Density-matrix bounds for triplet AsCl as its bond stretches, (12e, 8o)

The bond length is set to r = 1.8, 2.16, 2.6, 3.1, 3.7, 4.3 and 5.4 Å. At each point H is the Coulomb Hamiltonian of 12 electrons in the 8 natural orbitals of a ³A₂ CASSCF/cc-pVDZ solution, with 19 inner orbitals (10 a₁, 1 a₂, 4 b₁, 4 b₂) kept full. This finite model is defined by its integrals in double precision, and its lower bounds say nothing about the continuum.

Orbitals at 2.16 Å (C2v labels; main atomic weights):
1 (a₁): Cl 3sσ
2 (a₁): As 4sσ
3 (b₁), 4 (b₂): Cl 3pπ
5 (a₁): σ; Cl 3p 66%, As 4p 30%
6 (b₁), 7 (b₂): As 4pπ
8 (a₁): σ*; As 4p 59%, Cl 3p 25%

E(r) is H's lowest triplet eigenvalue, in millihartree (mEh) from −2693.687 hartree. The correlation energy will mean its depth below Φ, the high-spin determinant of these orbitals with most weight in that state. How do the lower bounds hold up along this path, and what do they prove about its shape?

Energy bounds are rounded outwards (lower ones down, upper ones up). The gaps and percentages that follow come from the printed numbers, and are rounded up where marked ≤.

⟨H⟩ is linear in the one- and two-electron density matrices (the moments), so its minimum under conditions that every state obeys is a lower bound, here certified in interval arithmetic. The minimizing moments are called the optimum. With annihilators a, occupations n = a†a and their total N, ⟨B†B⟩ ≥ 0 for any linear combination B of monomials aa (D), a†a† (Q) or a†a (G). For aaa (T1) or a†aa (T2), the three-electron terms cancel in ⟨B†B + BB†⟩ ≥ 0. With S_z = S = 1, the sum rules are ⟨X(N↑ − 7)⟩ = ⟨X(N↓ − 5)⟩ = ⟨XS₊⟩ = 0 for X = 1 or a†a.

Full CI gives the trial state Ψ (³A₂), which is numerically exact, so the gaps below are the lower bounds' own slack.
r | natural occupations | weight of Φ | correlation energy | E ≤
1.8 Å | 2.00 2.00 2.00 1.99 1.98 1.00 1.00 0.02 | 0.98 | 17.6 | 60.936
2.16 Å | 2.00 2.00 2.00 2.00 1.97 1.00 1.00 0.04 | 0.98 | 22.9 | −22.684
2.6 Å | 2.00 2.00 1.99 1.99 1.91 1.00 1.00 0.10 | 0.94 | 32.9 | −2.125
3.1 Å | 2.00 2.00 2.00 2.00 1.69 1.00 1.00 0.32 | 0.80 | 60.5 | 33.841
3.7 Å | 2.00 2.00 2.00 2.00 1.29 1.00 1.00 0.71 | 0.52 | 119 | 50.090
4.3 Å | 2.00 2.00 2.00 2.00 1.12 1.00 1.00 0.88 | 0.40 | 162 | 52.992
5.4 Å | 2.00 2.00 2.00 2.00 1.02 1.00 1.00 0.98 | 0.34 | 200 | 53.656
At 3.7 Å, 4.3 Å and 5.4 Å, Φ is a poor reference. It may lie well above the Hartree–Fock determinant, which would make the relative gaps there look smaller.

Lower bounds, with each gap as a share of the correlation energy:
r | DQ | DQG | DQG+T1 | DQG+T1+T2
1.8 Å | 41.37 (111%) | 60.793 (0.81%) | 60.857 (0.45%) | 60.935 (≤ 0.0057%)
2.16 Å | −59.7 (162%) | −23.061 (1.6%) | −22.910 (0.99%) | −22.686 (≤ 0.0088%)
2.6 Å | −47.3 (137%) | −2.537 (1.3%) | −2.387 (0.80%) | −2.127 (≤ 0.0061%)
3.1 Å | −28.1 (102%) | 33.537 (0.50%) | 33.602 (0.40%) | 33.840 (≤ 0.0017%)
3.7 Å | −38.9 (75%) | 50.019 (0.060%) | 50.026 (0.054%) | 50.089 (≤ 0.00085%)
4.3 Å | −7.5 (37%) | 52.985 (0.0043%) | 52.985 (0.0043%) | 52.991 (≤ 0.00062%)
5.4 Å | −50.1 (52%) | 53.655 (≤ 0.00050%) | 53.655 (≤ 0.00050%) | 53.655 (≤ 0.00050%)
mean seconds | 0.3 | 0.5 | 1.0 | 7.9

Next is the DQG optimum, uncertified. An eigenvalue is the least value of a condition's mean square over B with coefficients of norm 1 (– if above −10⁻⁵). Points where its gap is at most 0.002 mEh are left out.
r | DQG gap | largest difference from Ψ's occupations | T1 eigenvalue | T2 eigenvalue | gap closed by T1
1.8 Å | 0.143 | 0.0003 | −0.00031 | −0.00057 | 45%
2.16 Å | 0.377 | 0.0010 | −0.0010 | −0.0019 | 40%
2.6 Å | 0.412 | 0.0015 | −0.0011 | −0.0033 | 36%
3.1 Å | 0.304 | 0.0017 | −0.00069 | −0.0028 | 21%
3.7 Å | 0.071 | 0.0021 | −0.00016 | −0.00071 | 9.9%
4.3 Å | 0.007 | 0.0004 | – | −0.00007 | 0%

At 2.16 Å, Ψ has the leading weights |22222110⟩ 0.976, |22220112⟩ 0.010, |22121211⟩ 0.0037 (digits are occupations of that point's natural orbitals, in order). The DQG optimum violates T1, for example on orbitals 2 [As 4sσ], 5 [σ] and 8 [σ*]. Take B₁ = a₅↓a₂↓a₂↑ and B₂ = a₈↓a₈↑a₅↓ (braces are anticommutators).
rounded mean of | Ψ | DQG
{B₁†, B₁} = n₂↑n₂↓n₅↓ + (1−n₂↑)(1−n₂↓)(1−n₅↓) = 1 − n₂↑ − n₂↓ − n₅↓ + n₂↑n₂↓ + n₂↑n₅↓ + n₂↓n₅↓ | 0.98143 | 0.98191
{B₂†, B₂} = n₅↓n₈↑n₈↓ + (1−n₅↓)(1−n₈↑)(1−n₈↓) | 0.00232 | 0.00168
{B₁†, B₂} = [n₅↓ + (1−n₅↓)]a†₂↑a†₂↓a₈↓a₈↑ = a†₂↑a†₂↓a₈↓a₈↑ | −0.04070 | −0.04383
In the last column the cross term's size exceeds the Cauchy–Schwarz limit √(0.98191×0.00168) = 0.04062. For B = B₁ + 19B₂, ⟨B†B + BB†⟩ = 0.98191 + 361×0.00168 − 38×0.04383 = −0.07715, against 0.27235 in Ψ. Alone, this 2×2 block gives E ≥ −23.054, closing 1.9% of the gap.

That optimum also violates T2, for example on orbitals 2 [As 4sσ], 5 [σ], 6 [As 4pπ] and 8 [σ*]. Take B₁ = a†₈↑a₅↓a₂↓, B₂ = a†₆↑a₆↓a₂↓ and B₃ = a†₂↑a₈↓a₅↓, with {B₂†, B₃} = 0.
rounded mean of | Ψ | DQG
{B₁†, B₁} = n₂↓n₅↓(1−n₈↑) + (1−n₂↓)(1−n₅↓)n₈↑ = n₈↑ + n₂↓n₅↓ − n₂↓n₈↑ − n₅↓n₈↑ | 0.97604 | 0.97622
{B₂†, B₂} = n₂↓(1−n₆↑)n₆↓ + (1−n₂↓)n₆↑(1−n₆↓) | 0.00286 | 0.00235
{B₃†, B₃} = (1−n₂↑)n₅↓n₈↓ + n₂↑(1−n₅↓)(1−n₈↓) | 0.00259 | 0.00213
{B₁†, B₂} = −[n₂↓ + (1−n₂↓)]a†₅↓a†₆↑a₈↑a₆↓ = −a†₅↓a†₆↑a₈↑a₆↓ | −0.01965 | −0.02065
{B₁†, B₃} = [n₅↓ + (1−n₅↓)]a†₂↑a†₂↓a₈↓a₈↑ = a†₂↑a†₂↓a₈↓a₈↑ | −0.04070 | −0.04383
For B = B₁ + 7B₂ + 16B₃, the last column gives ⟨B†B + BB†⟩ = 0.97622 + 49×0.00235 + 256×0.00213 − 14×0.02065 − 32×0.04383 = −0.05501, against 0.20172 in Ψ. Alone, this 3×3 block gives E ≥ −23.057, closing 1.1% of the gap.

At 2.6 Å, where the DQG gap is largest in mEh, Ψ has the leading weights |22222110⟩ 0.940, |22220112⟩ 0.034, |22221111⟩ 0.013. The DQG optimum violates T2, for example on orbitals 2 [As 4sσ], 3 [Cl 3pπ], 5 [σ], 6 [As 4pπ] and 8 [σ*]. Take B₁ = a†₂↑a₈↓a₆↓, B₂ = a†₅↑a₃↓a₂↓ and B₃ = a†₈↑a₆↓a₂↓, with {B₁†, B₂} = 0.
rounded mean of | Ψ | DQG
{B₁†, B₁} = (1−n₂↑)n₆↓n₈↓ + n₂↑(1−n₆↓)(1−n₈↓) = n₂↑ − n₂↑n₆↓ − n₂↑n₈↓ + n₆↓n₈↓ | 0.9499 | 0.9510
{B₂†, B₂} = n₂↓n₃↓(1−n₅↑) + (1−n₂↓)(1−n₃↓)n₅↑ | 0.0410 | 0.0420
{B₃†, B₃} = n₂↓n₆↓(1−n₈↑) + (1−n₂↓)(1−n₆↓)n₈↑ | 0.0038 | 0.0029
{B₁†, B₃} = [n₆↓ + (1−n₆↓)]a†₈↑a†₈↓a₂↓a₂↑ = a†₈↑a†₈↓a₂↓a₂↑ | −0.0437 | −0.0481
{B₂†, B₃} = [n₂↓ + (1−n₂↓)]a†₃↓a†₈↑a₆↓a₅↑ = a†₃↓a†₈↑a₆↓a₅↑ | −0.0080 | −0.0082
For B = B₁ + 3B₂ + 14B₃, the last column gives ⟨B†B + BB†⟩ = 0.9510 + 9×0.0420 + 196×0.0029 − 28×0.0481 − 84×0.0082 = −0.1382, against 0.1681 in Ψ. Alone, this 3×3 block gives E ≥ −2.528, closing 2.2% of the gap.

That optimum also violates T1, for example on orbitals 2 [As 4sσ], 5 [σ] and 8 [σ*]. Take B₁ = a₅↓a₂↓a₂↑ and B₂ = a₈↓a₈↑a₅↓.
rounded mean of | Ψ | DQG
{B₁†, B₁} = n₂↑n₂↓n₅↓ + (1−n₂↑)(1−n₂↓)(1−n₅↓) = 1 − n₂↑ − n₂↓ − n₅↓ + n₂↑n₂↓ + n₂↑n₅↓ + n₂↓n₅↓ | 0.94944 | 0.94975
{B₂†, B₂} = n₅↓n₈↑n₈↓ + (1−n₅↓)(1−n₈↑)(1−n₈↓) | 0.00264 | 0.00225
{B₁†, B₂} = [n₅↓ + (1−n₅↓)]a†₂↑a†₂↓a₈↓a₈↑ = a†₂↑a†₂↓a₈↓a₈↑ | −0.04365 | −0.04806
In the last column the cross term's size exceeds the Cauchy–Schwarz limit √(0.94975×0.00225) = 0.04623. For B = B₁ + 17B₂, ⟨B†B + BB†⟩ = 0.94975 + 289×0.00225 − 34×0.04806 = −0.03404, against 0.22830 in Ψ. Alone, this 2×2 block gives E ≥ −2.535, closing 0.5% of the gap.

One point's lower bound and another's upper bound enclose E(5.4 Å) − E(2.16 Å), which the trial energies put at 76.34.
conditions | at least | at most | width over that
DQG | 53.655 − (−22.684) = 76.339 | 53.656 − (−23.061) = 76.717 | 0.50%
DQG+T1 | 53.655 − (−22.684) = 76.339 | 53.656 − (−22.910) = 76.566 | 0.30%
DQG+T1+T2 | 53.655 − (−22.684) = 76.339 | 53.656 − (−22.686) = 76.342 | 0.0039%
DQG proves that 2.16 Å is the lowest of these points in this orbital space, whereas DQ cannot rule out 2.6 Å, 3.1 Å, 3.7 Å or 5.4 Å.